The transverse-field Ising model on an 11-site fragment of the kagome lattice, at Γ = 2

With Pauli matrices on 11 sites, H = C − Γ Σ Xᵢ and C = Σ J ZᵢZⱼ over 14 bonds:
J = 1 on 1–3, 1–4, 2–3, 2–6, 3–4, 3–6, 5–7, 6–8, 6–9, 7–8, 7–10, 8–9, 8–10, 10–11
Bound the lowest energy E₀.

Bounds are rounded outwards (lower ones down, upper ones up), and the values g(b) are rounded down before they are summed. Errors come from the printed bounds.

C is least, −6, in 162 configurations, such as {1,2,4,6,7,9,10} down, which frustrates 1–4, 2–6, 6–9, 7–10. So −6 − 11×2 = −28 ≤ E₀ ≤ −22, the energy with every X = 1. Give each site half of its bonds' energy, of size at most ½Σ|J|. Xᵢ anticommutes with that, so E₀ ≥ −2×√(2² + 0.5²) − 4×√(2² + 1²) − 2×√(2² + 1.5²) − 3×√(2² + 2²) ≥ −26.553. That ignores frustration. Sharing out only 0.65C, and bounding the rest by C's minimum, E₀ ≥ −0.35×6 − 2×√(2² + 0.325²) − 4×√(2² + 0.65²) − 2×√(2² + 0.975²) − 3×√(2² + 1.3²) ≥ −26.171.

No off-diagonal element is positive, so E₀ ≥ min Hψ/ψ over configurations, for any ψ > 0 (Barta). Take ψ = r^(C/2) with r = 0.813. If flipping site i raises C by 2bᵢ, then Hψ/ψ = Σ g(bᵢ) with g(b) = −b/2 − 2×0.813ᵇ, which is at least −2.874 at b = 4, −2.575 at 3, −2.322 at 2, −2.126 at 1, −2 at 0, −1.961 at −1, −2.026 at −2, −2.222 at −3, −2.578 at −4. The worst configuration at each value of C:
C | configurations | down spins of the worst | Hψ/ψ
−6 | 162 | {1,2,4,6,7,9,10} | 2g(4) + 4g(1) + 5g(0) ≥ −24.252
−4 | 324 | {3,5,8} | 2g(4) + 2g(1) + 5g(0) + 2g(−1) ≥ −23.922
−2 | 378 | {3,5,10} | g(4) + g(3) + 3g(1) + 3g(0) + 3g(−2) ≥ −23.905
0 | 432 | {3,7} | g(4) + g(3) + g(1) + 3g(0) + 2g(−1) + 3g(−2) ≥ −23.575
2 | 324 | {1,2,3,4,6,7,9,10} | g(4) + 4g(1) + g(0) + 4g(−2) + g(−4) ≥ −24.06
4 | 216 | {3,5} | g(4) + g(1) + 3g(0) + 2g(−1) + 2g(−2) + g(−3) + g(−4) ≥ −23.774
6 | 132 | {5,10} | g(3) + 3g(1) + 5g(−2) + 2g(−4) ≥ −24.239
8 | 48 | {7} | g(3) + g(1) + 2g(−1) + 5g(−2) + 2g(−4) ≥ −23.909
10 | 26 | {1,2,3,4,6…10} | 2g(1) + 2g(−1) + 4g(−2) + 3g(−4) ≥ −24.012
12 | 4 | {5} | g(1) + 2g(−1) + 4g(−2) + g(−3) + 3g(−4) ≥ −24.108
14 | 2 | {} | 2g(−1) + 4g(−2) + 2g(−3) + 3g(−4) ≥ −24.204
So Barta's bound is E₀ ≥ −24.252.

The eigenvector certifies −23.43595 ≤ E₀ ≤ −23.43594. It has mean X ≈ 0.95, and weight ≈ 0.24 on the 162 minima of C. Optimized Barta and Rayleigh bounds, with sizes counted after symmetry, and errors from that upper end relative to the 1.43594 that it gains below −22:
  log ψ ∝ C (1 parameter): −24.249 (57%) and −23.422 (0.97%)
  a weight per bond (11 parameters): −23.932 (35%) and −23.425 (0.76%)
  + ZᵢZⱼ at distance 2 (21 parameters, 0.2 s): −23.535 (6.9%) and −23.43546 (0.033%)
  + all ZᵢZⱼ (32 parameters, 0.1 s): −23.517 (5.6%) and −23.43573 (0.015%)
  + any function of each bᵢ (39 parameters, 0.4 s): −23.451 (1.0%) and −23.43592 (<0.01%)
Minimizing ⟨H⟩ subject only to ⟨O†O⟩ ≥ 0 needs no enumeration. It gives −23.496 (4.2%; 104 moments) with O spanned by 1 and single Paulis, −23.496 (4.2%; 216 moments) with bond ZZ too and −23.43617 (0.016%; 1191 moments, 0.9 s) with all bond strings.

The two simple lower bounds at other fields, each retuned, with wC shared out among the sites and the rest bounded by C's minimum:
Γ | w | anticommutation ≥ | r | Barta ≥ | E₀ ≤
0.25 | 0.1 | −8.54 | 0.5 | −7.79 | −7.30
1 | 0.35 | −16.09 | 0.71 | −14.35 | −13.40
3 | 1 | −36.26 | 0.863 | −34.69 | −34.01
10 | 1 | −111.05 | 0.9528 | −110.60 | −110.33